A ±J spin glass on the honeycomb lattice, repeating every 24 sites

The infinite honeycomb lattice consists of the integer points (x, y) with x − y not divisible by 3, with metric R² = x² + xy + y². Spins σ = ±1 have H = −Σ J σσ′, with bonds on the pairs at R² = 1. The couplings have periods (4,4) and (−3,6). A cell's sites are a (1,0), b (0,1), c (2,1), d (0,2), e (1,2), f (3,2), g (−1,3), h (1,3), i (2,3), j (4,3), k (−1,4), l (0,4), m (2,4), n (3,4), o (−2,5), p (0,5), q (1,5), r (3,5), s (−1,6), t (1,6), u (2,6), v (0,7), w (2,7), x (1,8). Two letters name a bond, which may cross into the next cell. Unless listed, J = 1.

Sample 1: J = −1 on ao, cv, dg, fi, fv, hi, im, jn, ru.
Sample 2: J = −1 on ao, as, br, cv, fv, fx, hi, jn, jo, ko, mq, nr, qt, ru, tv, wx.
Sample 3: J = −1 on ao, bd, ce, dg, fv, im, mq, nr, pq, tu.
Sample 4: J = −1 on ab, ce, hl, ru, wx.

Bound each sample's ground-state energy per cell, E₀, over all configurations of the infinite lattice.

Per cell, E = −S + 2W, where S is the sum of the strengths |J|, and W is that sum over the broken (positive) terms. A loop with a negative product of J is frustrated: it must break a bond. If such loops are weighted so that those through each term add to at most its strength, their total weight is at most W. Those tried here repeat no letter, and loops must close in the infinite lattice.

Sample 1 has S = 36. Its shortest candidates have 6 terms (aoklps, cspqtv, dehlkg, fimnjx, fvtuwx, mnrutq), and the best weights give W ≥ 3.
The certificate puts weight 1 on cspqtv, dehlkg, fimnjx. So E₀ ≥ −36 + 2·3 = −30.
Setting σ = +1 only on g, i, j, k, o, t, u, v, w, x breaks fx, kl, qt, so W = 3 and E₀ = −30. A ground state can break terms with spare strength only at zero density, and here these are ab, ao, as, bd, br, ce, fv, gw, hi, jo, ko, lp, mq, nr, ru, tu, uw, wx.

Sample 2 has S = 36. Its shortest candidates have 6 terms (abdecs, abrnjo, aoklps, cehifv, cspqtv, gkojxw), and the best weights give W ≥ 3.
The certificate puts weight 1/2 on aoklps, abdecs, abrnjo, cspqtv, cehifv, gkojxw. So E₀ ≥ −36 + 2·3 = −30.
Setting σ = −1 only on c, f, i, m, n, o, s, t, u, w, and reversing all spins with each step of (4,4), breaks ce, jo, ps, so W = 3 and E₀ = −30.

Sample 3 has S = 36. Its shortest candidates have 6 terms (aoklps, cspqtv, dehlkg, fimnjx, himqpl, mnrutq), and the best weights give W ≥ 3.
The certificate puts weight 1 on cspqtv, dehlkg, fimnjx. So E₀ ≥ −36 + 2·3 = −30.
Setting σ = +1 only on d, e, f, h, i, j, n, q, s, t, v, and reversing all spins with each step of (−3,6), breaks hl, mn, ps, so W = 3 and E₀ = −30. Strength is spare on ab, ao, as, bd, br, ce, fv, gw, hi, jo, ko, lp, mq, nr, ru, tu, uw, wx.

Sample 4 has S = 36. Its shortest candidates have 6 terms (abrnjo, bdgwur, cehifv, dehlkg, fvtuwx, gkojxw, himqpl, mnrutq), and the best weights give W ≥ 4.
The certificate puts weight 1/2 on abrnjo, bdgwur, cehifv, dehlkg, fvtuwx, gkojxw, himqpl, mnrutq. So E₀ ≥ −36 + 2·4 = −28.
Setting σ = +1 only on b, d, e, h, r breaks dg, hi, nr, wx, so W = 4 and E₀ = −28. Strength is spare on ab, ao, as, bd, ce, cs, cv, de, fi, fx, im, jn, jx, kl, ko, lp, mn, pq, ps, qt, tv.

All this took 0.7 s.